Stability against breakup of charges (−2, +6, −1, −3) of masses (3, 1, 1, 1) in a plane

Four point charges move in a continuous plane, with H = Σ pᵢ²/2mᵢ + Σᵢ<ⱼ qᵢqⱼ/rᵢⱼ and ħ = 1. Particles 1 to 4 have charges −2, +6, −1, −3 and masses 3, 1, 1, 1. E is the bottom of the spectrum, at zero total momentum. Labels such as 12 name groups of particles. Is there a bound state, and by how much?

All bounds are rounded outwards (lower ones down, upper ones up). Percentages come from the printed numbers and, except the first trial function's, are rounded down.

By the HVZ theorem the continuum starts at the lowest breakup into two fragments. A trial energy proves binding only against lower bounds on those. A fragment with no attraction counts as 0, and a pair with attraction −g/r and ν = 1/mᵢ + 1/mⱼ has −2g²/ν. Triples are bounded below by a verified local energy (Barta) or by their pairs. Upper bounds come from Gaussians or from their own breakups. Rounded outwards:
12: g = 12, ν = 4/3, energy −216
23: g = 6, ν = 2, energy −36
24: g = 18, ν = 2, energy −324
123: [−241.00, −239.88], at least 11% below its pair 12
124: [−443.73, −441.67], at least 36% below its pair 24
234: [−338.51, −336.99], at least 4.0% below its pair 24

The breakups are:
fragments | their charges | energy
124 + 3 | +1, −1 | [−443.73, −441.67]
234 + 1 | +2, −2 | [−338.51, −336.99]
13 + 24 | −3, +3 | −324
123 + 4 | +3, −3 | [−241.00, −239.88]
12 + 34 | +4, −4 | −216
14 + 23 | −5, +5 | −36
134 + 2 | −6, +6 | 0
The lowest is 124 + 3. If the lowest breakup has oppositely charged fragments, their 1/r tail binds them. Here every breakup is of that type. So the system is bound whatever a trial function gives.

A first trial function is exp(−Σ aᵢⱼrᵢⱼ²), with a₁₂ = 78, a₂₃ = 0.42, a₂₄ = 100 and the rest zero. Its kinetic energy is Σaν ≈ (78 × 4/3 + 0.42 × 2 + 100 × 2) ≈ 305. Each ⟨1/r⟩ is √(2π/Ω), where Ω is the pair's resistance in a network of conductances aᵢⱼ: Ω₁₂ = 0.01282, Ω₁₃ = 2.394, Ω₁₄ = 0.02282, Ω₂₃ = 2.381, Ω₂₄ = 0.01000, Ω₃₄ = 2.391. The potential energy is −12 × 22.14 + 2 × 1.620 + 6 × 16.59 − 6 × 1.624 − 18 × 25.07 + 3 × 1.621 ≈ −619. The total, about −314, is 29% short of −443.73.

Sums of such Gaussians, with every aᵢⱼ locally optimized as a random search adds terms, under a growing cap on their widths, give in ball arithmetic the upper bounds U. Margins are relative, and rounded down.
Gaussians | U | margin below −443.73 | below −441.67 (no proof) | seconds
1 | −329 | −25.9% | −25.6% | 0.02
3 | −413 | −6.93% | −6.50% | 0.06
8 | −438 | −1.30% | −0.831% | 0.2
20 | −442.84 | −0.201% | 0.264% | 0.7
60 | −443.79 | 0.0135% | 0.479% | 1.9
200 | −443.92 | 0.0428% | 0.509% | 7.9

U first passes −443.73 with 60 Gaussians. The system is bound, by at least 0.190. A separate splitting of H into triples gives E ≥ −449.4, so the binding energy is at most 7.73.

In the last trial state (⟨1/r⟩ is rounded so as to raise the energy, and ⟨r⟩ is uncertified):
pairs | qᵢqⱼ | ⟨1/r⟩ | ⟨r⟩ | ⟨r⟩ of the pair alone
12 | −12 | 32.948 | 0.0618 | 0.0556
13 | +2 | 4.1200 | 0.486 | –
14 | +6 | 19.863 | 0.0814 | –
23 | −6 | 4.3621 | 0.486 | 0.167
24 | −18 | 33.661 | 0.0602 | 0.0556
34 | +3 | 4.0618 | 0.489 | –